Delsarte–Yudin and Cohn–Woo three-point bounds for 32 axes on ℝP⁷ with the long-range repulsion −r^(3/2)

N = 32 undirected axes in ℝ⁸ act as classical particles. Two at an angle θ have the distance r = sin θ. The energy E sums −r^(3/2) over all 496 pairs, and E₀ is its minimum.

Bounds are rounded outwards (lower ones down, upper ones up). The percentages that pairs and triples leave or close come from the printed bounds.

With t = cos²θ, a pair has f(t) = −(1 − t)^(3/4). The zonal polynomials of ℝP⁷ are P₁ = (8t − 1)/7, P₂ = (40t² − 20t + 1)/21, P₃ = (896t³ − 840t² + 180t − 5)/231, P₄ = (3840t⁴ − 5376t³ + 2240t² − 280t + 5)/429, … By the addition theorem, each structure factor S_k = 1 + (1/16) Σ_pairs P_k(t) is a sum of squares. For h = Σ c_k P_k,
E = 512 c₀ − 16 h(1) + Σ_pairs (f − h) + 16 Σ_(k≥1) c_k S_k,
so E₀ ≥ 512 c₀ − 16 h(1) if h ≤ f and c₁, c₂, … ≥ 0.

Where should h touch f? The uniform moments are ⟨t^j⟩ = 1/8, 3/80, … If S₁ to S_m vanished, a particle's 31 partners would have Σ t^j = 32⟨t^j⟩ − 1 = 3, 1/5, … up to j = m. Rule m, the Gauss or Radau quadrature for these sums, puts w partners at each root t of a polynomial. As f's derivatives are nonnegative, its Hermite interpolant there is an h ≤ f. Each has c_k ≥ 0, and proves E₀ ≥ 16 Σ w f. The last column is the rule's own 1 + Σ w P_(m+1)(t), which no real configuration can make negative. All entries are calculated from the unrounded t and w.
m | polynomial | t (w) | f(t) | lower bound | S_(m+1)
1 | 31t − 3 | 3/31 (31) | −0.9265 | −459.5460 | 0.17
At m = 2 the rule needs w = −14 at t = 0. Rule 1 has S₃ = 1.7, S₄ = 0.59, S₅ = 1.2, S₆ = 0.99, S₇ = 0.94, and nothing negative up to k = 12, so by duality those degrees add nothing.

The tangent at t = 0.1 is, to 7 decimals,
h = −0.9240211 + 0.7700176(t − 0.1)
= −1.0010228 + 0.7700176t
= −0.9047706 + 0.6737654 P₁.
Here f − h = (t − 0.1)² f⁽²⁾(ξ)/2 ≥ 0, h(1) = −0.231005 and E₀ ≥ −459.547.

Rule 1 needs equiangular axes with Σ_z (x·z)(z·y) = 4 x·y. Among the 30 triangles on a pair, positive minus negative products of cosines would number 2/√t = 6.4291, so 18.2146 would be positive, which isn't an integer. About one particle, each of its partners would see others at azimuthal cosines 0.237 (×18.215), −0.452 (×11.785), so (from the unrounded values) their structure factors on S⁶ would start 0, 0, 0.24, 0.15, 2, 1.61.

For three distinct particles x, y, z let u = x·y, v = x·z, p = y·z − uv and q = (1 − u²)(1 − v²). The zonal polynomials of the azimuths about x become Q₀ = 1, Q₁ = p, Q₂ = (7p² − q)/6, Q₃ = (3p³ − pq)/2, Q₄ = (33p⁴ − 18p²q + q²)/16, Q₅ = (143p⁵ − 110p³q + 15pq²)/48, … Averaged over triples, for i, j of the parity of k, M_k[i, j] = 30⟨u^i v^j Q_k⟩ + ⟨u^(i+j) (1 − u²)^k⟩ is positive semidefinite, by the same addition theorem, and the Gram determinant requires q ≥ p². A semidefinite program adds this up to total degree D, and interval arithmetic verifies its bound.
D | moments | nearest shells t (w) with w > 0.06, uncertified | lower bound | seconds
8 | 14 | 0.1 (31) | no gain | 0.2
12 | 33 | 0.1 (31) | no gain | 0.5
16 | 63 | 0.1 (31) | no gain | 1.3
20 | 107 | 0.1 (31) | no gain | 6.1

The best of 1000 numerical descents has, numerically, 4 kinds of site (16 + 8 + 4 + 4), with t from 0.041 to 0.212. Its verified energy gives −459.5460 ≤ E₀ ≤ −459.4813. Random positions average −447.31, so the correlation energy (the amount that the upper bound saves) is 12.17. Pairs alone leave 0.53% of the correlation energy. Triples close 0% of that at D = 8, 0% at D = 12, 0% at D = 16 and 0% at D = 20, leaving 0.53%.